Pair creation of bosons on a pentagon

The a are boson annihilation operators. Enclose the lowest eigenvalue E₀ of
  (a) H = 11a₁†a₁ + 7a₂†a₂ + 11a₃†a₃ + 11a₄†a₄ + 7a₅†a₅ − (2a₁a₂ + 2a₁a₅ − 3a₂a₃ − 3a₃a₄ − 3a₄a₅ + h.c.)
  (b) H = 5a₁†a₁ + 5a₂†a₂ + 5a₃†a₃ + 5a₄†a₄ + 5a₅†a₅ − (2a₁a₂ + 2a₁a₅ + 2a₂a₃ + 2a₃a₄ + 2a₄a₅ + h.c.)

Bounds are rounded outwards (lower ones down, upper ones up). Percentages come from the rounded numbers as printed.

(a) Write |A|² for A†A, and share each pair term between the squares of its two sites:
  |10a₁ − a₂† − a₅†|² = 2 + 100a₁†a₁ + a₂†a₂ + a₅†a₅ − (10a₁a₂ + 10a₁a₅ − a₅†a₂ + h.c.)
  |−a₁† + 6a₂ + a₃†|² = 2 + a₁†a₁ + 36a₂†a₂ + a₃†a₃ − (6a₁a₂ + a₃†a₁ − 6a₂a₃ + h.c.)
  |4a₂† + 20a₃ + 3a₄†|² = 25 + 16a₂†a₂ + 400a₃†a₃ + 9a₄†a₄ + (80a₂a₃ + 12a₄†a₂ + 60a₃a₄ + h.c.)
  |3a₃† + 20a₄ + 4a₅†|² = 25 + 9a₃†a₃ + 400a₄†a₄ + 16a₅†a₅ + (60a₃a₄ + 12a₅†a₃ + 80a₄a₅ + h.c.)
  |−a₁† + a₄† + 6a₅|² = 2 + a₁†a₁ + a₄†a₄ + 36a₅†a₅ − (a₄†a₁ + 6a₁a₅ − 6a₄a₅ + h.c.)
Subtracting these from H with weights 1/10, 1/6, 1/40, 1/40, 1/6 leaves R, where
  120R = −254 + 80a₁†a₁ + 60a₂†a₂ + 73a₃†a₃ + 73a₄†a₄ + 60a₅†a₅ + (20a₃†a₁ + 20a₄†a₁ − 36a₄†a₂ − 12a₅†a₂ − 36a₅†a₃ + h.c.).
Its quadratic part is diagonally dominant, hence nonnegative, so E₀ ≥ −127/60 ≥ −2.1167.

For an upper bound, take (13 + a₁†a₂† + a₁†a₅† − 2a₂†a₃† − 2a₃†a₄† − 2a₄†a₅†)|0⟩. With amplitudes v₀ and vᵢⱼ, pair couplings g and frequencies ω, the energy is 2v₀Σ gᵢⱼvᵢⱼ + Σ (ωᵢ + ωⱼ)vᵢⱼ² over the squared norm. So ⟨H⟩ = [26·(−22) + 18 + 18 + 18·4 + 22·4 + 18·4]/183 = −304/183 ≤ −1.6612.

Hence −2.1167 ≤ E₀ ≤ −1.6612, a gap of 27% of the trial energy's depth below the vacuum (at 0). Numerically (uncertified) E₀ ≈ −1.9846, so the upper bound has 71% of the slack.

(b) Take
  |4a₁ − a₂† − a₅†|² = 2 + 16a₁†a₁ + a₂†a₂ + a₅†a₅ − (4a₁a₂ + 4a₁a₅ − a₅†a₂ + h.c.)
  |−a₁† + 4a₂ − a₃†|² = 2 + a₁†a₁ + 16a₂†a₂ + a₃†a₃ − (4a₁a₂ − a₃†a₁ + 4a₂a₃ + h.c.)
  |−a₂† + 4a₃ − a₄†|² = 2 + a₂†a₂ + 16a₃†a₃ + a₄†a₄ − (4a₂a₃ − a₄†a₂ + 4a₃a₄ + h.c.)
  |−a₃† + 4a₄ − a₅†|² = 2 + a₃†a₃ + 16a₄†a₄ + a₅†a₅ − (4a₃a₄ − a₅†a₃ + 4a₄a₅ + h.c.)
  |−a₁† − a₄† + 4a₅|² = 2 + a₁†a₁ + a₄†a₄ + 16a₅†a₅ + (a₄†a₁ − 4a₁a₅ − 4a₄a₅ + h.c.)
Subtracting these from H with weights 1/4, 1/4, 1/4, 1/4, 1/4 leaves R, where
  4R = −10 + 2a₁†a₁ + 2a₂†a₂ + 2a₃†a₃ + 2a₄†a₄ + 2a₅†a₅ − (a₃†a₁ + a₄†a₁ + a₄†a₂ + a₅†a₂ + a₅†a₃ + h.c.).
Its quadratic part is diagonally dominant, hence nonnegative, so E₀ ≥ −5/2 = −2.5.

For an upper bound, take (6 + a₁†a₂† + a₁†a₅† + a₂†a₃† + a₃†a₄† + a₄†a₅†)|0⟩. So ⟨H⟩ = [12·(−10) + 10 + 10 + 10 + 10 + 10]/41 = −70/41 ≤ −1.7073.

Hence −2.5 ≤ E₀ ≤ −1.7073, a gap of 46% of the trial energy's depth below the vacuum (at 0). Numerically E₀ ≈ −2.3437, so the upper bound has 80% of the slack.